A dilute three-dimensional Bose gas with three repulsive steps

Spinless bosons fill space, with ħ = mass = 1 and a pair potential v(r) that is 9 up to r = 0.1, 4 up to r = 0.4, 0.25 up to r = 1 and 0 beyond. We bound the ground-state energy per particle, e, in the thermodynamic limit, at the densities n = 0.00005, n = 0.000001, n = 2×10⁻¹¹ and n = 10⁻¹⁸.

Bounds on e are rounded outwards (lower ones down, upper ones up), and the gaps between them come from the printed numbers. Each k² is rounded down.

Solve ∇²f = vf outwards, with sinh(κr)/r and cosh(κr)/r, κ = √v: κ = 3 gives f′/f = 0.2982 at r = 0.1, κ = 2 gives f′/f = 0.5203 at r = 0.4 and κ = 0.5 gives f′/f = 0.14721 at r = 1. Matching 1 − a/r gives the scattering length a = 0.14721/1.14721 = 0.12832. Energies marked * are in units of the dilute limit, 2πna. The mean field would give e* ≤ 1.286.

Dyson's lemma. If −∇²f + vf = k²f has f > 0 and f′ ≥ 0 up to R, then integrating along rays in the other particles' Voronoi cells gives H ≥ k²X/2, where X counts the particles with a neighbour within R. The others form a packing, so their share is at most √2/(nR³) (Hales), and e ≥ k²(1 − share)/2.

From above, take such an f with f′(b) just above 0, scaled to 1 from b on. Its product over pairs has e = (n/2)∫g(v − ½∇²ln f) (Jackson–Feenberg). The bracket is nonnegative, and as f ≤ 1 the pair distribution obeys g ≤ f²/(1 − h)², with h = n∫(1 − f²). So e ≤ e₂/(1 − h)², where e₂ = (n/2)∫(f′² + vf²).

Quantity | n = 0.00005 | n = 0.000001 | n = 2×10⁻¹¹ | n = 10⁻¹⁸
na³ | 1.06×10⁻⁷ | 2.11×10⁻⁹ | 4.23×10⁻¹⁴ | 2.11×10⁻²¹
R | 38 | 140 | 5500 | 1.5×10⁶
k² | 0.00000705 | 1.4×10⁻⁷ | 2.31×10⁻¹² | 1.14×10⁻¹⁹
packed share | 0.5155 | 0.5154 | 0.425 | 0.419
e* ≥ | 0.0423 | 0.0420 | 0.0411 | 0.0410
b | 15 | 50 | 2000 | 500000
h | 0.00365 | 0.000808 | 0.0000258 | 8.08×10⁻⁸
e₂* | 1.0103 | 1.0031 | 1.0001 | 1.0000
e* ≤ | 1.0178 | 1.0048 | 1.0002 | 1.0001

Cells (Lieb–Yngvason). In Neumann cells of side ℓ, keep a share η of the kinetic energy, with gap Δ = ηπ²/(2ℓ²), and turn the rest into UX, with U = (1 − η)k²/2. In the constant state |0⟩ of p particles, let q be the chance that a pair is within R, and q₀ ≤ 1 its value without walls. Then ⟨X⟩ ≥ x = p(q/q₀)(1 − (1 − q₀)^(p−1)), and counting pairs gives ⟨X²⟩/⟨X⟩ ≤ w = min(p, p(p − 1)q[2 + (p − 2)(4q₀ + (p − 3)q)]/x). Since X ≥ X|0⟩⟨0|X/⟨X⟩, the cell's energy Eₚ is at least the smaller root of E² − (Δ + Uw)E + ΔUx, and E₁ = 0. If Eₚ ≥ μp − c up to a p at which Eₚ ≥ μp, superadditivity extends that to all p, and e ≥ μ − c/(nℓ³). The tables show a few p, and their x, w and Eₚ* use unrounded inputs.

n = 0.00005: ℓ = 43, R = 12, k² = 0.000227 and η = 0.33 give Δ* = 21.8, U* = 1.89 and q = 0.06509. Take μ* = 0.5110.
p | 2 | 4 | 10 | 16
x | 0.1302 | 0.7121 | 4.121 | 8.706
w | 2.000 | 3.135 | 10.00 | 16.00
Eₚ* | 0.2111 | 1.101 | 4.719 | 8.184
Eₚ* − μ*p | −0.8109 | −0.943 | −0.391 | 0.008
The worst of all p ≤ 16 is p = 4, so e* ≥ 0.5110 − 0.943/3.97535, which certifies 0.273.

n = 0.000001: ℓ = 180, R = 35, k² = 0.00000903 and η = 0.23 give Δ* = 43.4, U* = 4.31 and q = 0.02449. Take μ* = 0.7430.
p | 2 | 5 | 11 | 16
x | 0.04899 | 0.4677 | 2.350 | 4.766
w | 2.000 | 2.636 | 5.586 | 10.09
Eₚ* | 0.1769 | 1.648 | 7.311 | 11.89
Eₚ* − μ*p | −1.3091 | −2.067 | −0.862 | 0.002
The worst of all p ≤ 16 is p = 5, so e* ≥ 0.7430 − 2.067/5.832, which certifies 0.388.

n = 2×10⁻¹¹: ℓ = 11000, R = 1000, k² = 3.85×10⁻¹⁰ and η = 0.096 give Δ* = 243, U* = 10.8 and q = 0.002835. Take μ* = 1.333.
p | 2 | 13 | 27 | 52 | 77
x | 0.005670 | 0.4347 | 1.914 | 6.956 | 14.78
w | 2.000 | 2.493 | 4.176 | 10.35 | 20.97
Eₚ* | 0.05621 | 4.292 | 18.63 | 62.41 | 106.9
Eₚ* − μ*p | −2.60979 | −13.037 | −17.361 | −6.906 | 4.259
The worst of all p ≤ 77 is p = 27, so e* ≥ 1.333 − 17.361/26.62, which certifies 0.680.

n = 10⁻¹⁸: ℓ = 5.5×10⁶, R = 170000, k² = 7.83×10⁻¹⁷ and η = 0.024 give Δ* = 4860, U* = 47.4 and q = 0.0001194. Take μ* = 1.798.
p | 2 | 82 | 165 | 421 | 677
x | 0.0002389 | 0.7894 | 3.200 | 20.58 | 52.44
w | 2.000 | 2.808 | 5.287 | 23.73 | 59.07
Eₚ* | 0.01110 | 36.68 | 148.5 | 939.6 | 2221
Eₚ* − μ*p | −3.5849 | −110.756 | −148.17 | 182.642 | 1003.754
The worst of all p ≤ 677 is p = 165, so e* ≥ 1.798 − 148.17/166.375, which certifies 0.907.

Result | n = 0.00005 | n = 0.000001 | n = 2×10⁻¹¹ | n = 10⁻¹⁸
e* ≥, cells reoptimized for Temple's Ux(Δ − Uw)/(Δ − Ux) | 0.245 | 0.343 | 0.674 | 0.907
best gap/upper bound | 73% | 61% | 32% | 9.3%